How small can Fr³⁺ be?

The francium ion Fr³⁺ has 84 electrons and a fixed nucleus, with H = Σᵢ(−½∇ᵢ² − 87/rᵢ) + W (continuum, nonrelativistic, atomic units), where W sums 1/rᵢⱼ over 3486 pairs. What do bounds on energies prove about ⟨Σrᵢ⟩, ⟨Σrᵢ²⟩ and ⟨Σ1/rᵢ²⟩ in an exact ground state, of energy E?

Bounds are rounded outwards (lower ones down, upper ones up), as are the two percentages that pin ⟨Σ1/rᵢ²⟩. The gap and percentages come from the printed numbers.

The Hartree–Fock determinant [Xe] 4f¹⁴ 5d¹⁰ 6s² 6p⁴ ³P gives E ≤ −22473. So for an observable A and any number t, a lower bound L on H + tA gives, in the ground state, t⟨A⟩ ≥ L − E ≥ L + 22473. Smearing the 84 electrons to Gaussians of width s lowers their repulsion, and their difference from a screening charge (charges q shaped like exp(−r²/a²)) has a positive Coulomb energy. Dropping that square gives Onsager's inequality W ≥ Σᵢu(rᵢ) − D, with u(r) = maxₛ[Σq erf(r/√(a² + s²))/r − 1/(√(2π)s)] and D = ΣΣqq′/√(π(a² + a′²)). That leaves independent electrons, whose lowest levels we add up. At t = 0, (q, a) = (3.9, 0.025), (15.5, 0.092), (36.8, 0.29), (26.5, 0.89) gives D ≤ 8674.18 (the unrounded sum of self-energies near 243, 1042, 1863, 315 and cross terms near 715, 556, 131, 2116, 518, 1176). At a few radii, with one term for each Gaussian and the smeared electron's self-energy last, adding the terms as rounded:

r | best s | u(r) | screened charge 87 − ru
0.01 | 0.013 | 150 + 188 + 143 + 34 − 31 = 484 | 82.2
0.03 | 0.017 | 109 + 181 + 142 + 34 − 23 = 443 | 73.7
0.1 | 0.036 | 39.0 + 131.4 + 136.7 + 33.4 − 11.1 = 329.4 | 54.1
0.3 | 0.086 | 13.0 + 51.6 + 102.9 + 32.2 − 4.6 = 195.1 | 28.5
1 | 0.31 | 3.90 + 15.50 + 36.77 + 22.96 − 1.29 = 77.84 | 9.2
3 | 1.2 | 1.30 + 5.16 + 12.26 + 8.79 − 0.33 = 27.18 | 5.5

Lower bounds on the filled levels of −½∇² − 87/r + u are 1s² −3316.00, 2s² −573.31, 2p⁶ −555.23, 3s² −143.75, 3p⁶ −134.64, 3d¹⁰ −117.18, 4s² −36.19, 4p⁶ −32.00, 4d¹⁰ −24.10, 4f¹⁴ −13.22, 5s² −8.63, 5p⁶ −7.04, 5d¹⁰ −4.28, 6s² −2.40, 6p⁴ −1.97, so E ≥ −14182.58 − 8674.18 ≥ −22857. That gap, 384 or 1.7% of the upper bound's size, gets divided by t, so t can't be small, while a large t distorts the atom.

The virial theorem puts the kinetic energy at T ≤ 22857. Hardy's inequality gives ⟨Σ1/rᵢ²⟩ ≤ 8T ≤ 182856. Filling oscillator shells, 2 × 1.5 + 6 × 2.5 + 12 × 3.5 + 20 × 4.5 + 30 × 5.5 + 14 × 6.5 = 406, gives ⟨Σrᵢ²⟩ ≥ 406²/2T ≥ 3.6. Filling hydrogenic ones gives ⟨Σ1/rᵢ⟩ ≤ 2√((2/2 + 8/8 + 18/18 + 32/32 + 24/50)T) ≤ 640, so ⟨Σrᵢ⟩ ≥ 84²/640 ≥ 11.0. Adding tA to the one-electron potential, and refitting the screening, gives, around the best t:

A | t | L | ⟨A⟩
Σ1/rᵢ² | −0.02 | −23738 | ≤ 63250
Σ1/rᵢ² | −0.05 | −25457 | ≤ 59680
Σ1/rᵢ² | −0.1 | −31092 | ≤ 86190
Σ1/rᵢ² | 0.03 | −21782 | ≥ 23033
Σ1/rᵢ² | 0.07 | −20649 | ≥ 26057
Σ1/rᵢ² | 0.15 | −18978 | ≥ 23300
Σrᵢ | 50 | −21188 | ≥ 25.7
Σrᵢ | 100 | −19761 | ≥ 27.1
Σrᵢ | 200 | −17202 | ≥ 26.3
Σrᵢ² | 50 | −21896 | ≥ 11.5
Σrᵢ² | 100 | −21217 | ≥ 12.5
Σrᵢ² | 200 | −20124 | ≥ 11.7

With the term 100r², (q, a) = (2.3, 0.019), (9.4, 0.063), (22.8, 0.17), (49.2, 0.41) gives D ≤ 10717.41 and, per electron, the lower bounds 1s² −3275.15, 2s² −533.93, 2p⁶ −515.71, 3s² −106.70, 3p⁶ −97.50, 3d¹⁰ −79.66, 4s² 2.40, 4p⁶ 6.61, 4d¹⁰ 14.48, 4f¹⁴ 24.86, 5s² 47.59, 5p⁶ 49.72, 5d¹⁰ 53.42, 5f⁶ 57.29, so H + tA ≥ −10498.68 − 10717.41 ≥ −21217. Hence ⟨Σrᵢ²⟩ ≥ (−21217 + 22473)/100 ≥ 12.5. Compared with t = 0, this filling has 6 more in 5f, with 2 fewer in 6s and 4 fewer in 6p.

With the term 100r, (q, a) = (2.6, 0.02), (10.1, 0.067), (25.7, 0.18), (45.5, 0.43) gives D ≤ 10824.10 and, per electron, the lower bounds 1s² −3267.53, 2s² −523.19, 2p⁶ −505.64, 3s² −90.42, 3p⁶ −81.65, 3d¹⁰ −64.86, 4s² 24.24, 4p⁶ 28.32, 4d¹⁰ 35.90, 4f¹⁴ 45.83, 5s² 68.83, 5p⁶ 70.87, 5d¹⁰ 74.47, 5f⁶ 78.53, so H + tA ≥ −8936.84 − 10824.10 ≥ −19761. Hence ⟨Σrᵢ⟩ ≥ (−19761 + 22473)/100 ≥ 27.1.

The term −0.05/r² lowers the effective l of s states to √(¼ − 0.1) − ½ = −0.11. Then (q, a) = (3.5, 0.021), (15.1, 0.085), (36.8, 0.28), (27.1, 0.86) gives D ≤ 8817.50 and, per electron, the lower bounds 1s² −4315.72, 2s² −673.17, 2p⁶ −578.79, 3s² −165.73, 3p⁶ −139.44, 3d¹⁰ −118.93, 4s² −41.82, 4p⁶ −33.07, 4d¹⁰ −24.37, 4f¹⁴ −13.18, 5s² −10.03, 5p⁶ −7.29, 5d¹⁰ −4.35, 6s² −2.73, 6p⁴ −2.09, so H + tA ≥ −16639.32 − 8817.50 ≥ −25457. Hence ⟨Σ1/rᵢ²⟩ ≤ (−25457 + 22473)/(−0.05) ≤ 59680.

For comparison, per electron in the determinant's (not canonical) orbitals:

subshell | ⟨1/r²⟩ | ⟨r⟩ | ⟨r²⟩
1s | 14978 | 0.0174 | 0.000404
2s | 1691 | 0.0729 | 0.00622
2p | 565 | 0.0615 | 0.00458
3s | 392 | 0.182 | 0.0378
3p | 131 | 0.173 | 0.0346
3d | 76.8 | 0.150 | 0.0263
4s | 104 | 0.393 | 0.174
4p | 34.5 | 0.394 | 0.176
4d | 19.2 | 0.394 | 0.178
4f | 11.4 | 0.389 | 0.178
5s | 24.3 | 0.839 | 0.784
5p | 7.77 | 0.886 | 0.880
5d | 3.66 | 1.02 | 1.17
6s | 4.22 | 1.93 | 4.15
6p | 1.30 | 2.15 | 5.15
sum over all 84 | 39978 | 45.6 | 53.7

So ⟨Σ1/rᵢ²⟩, of which 1s supplies 75%, is pinned between 65% and 150% of the determinant's value. The bound on ⟨Σrᵢ⟩ reaches 59% (from T alone, 24%), and that on ⟨Σrᵢ²⟩, of which 6p supplies 38%, reaches 23% (from T alone, 6.7%). Neither gets an upper bound, since for t < 0 the energy is unbounded below.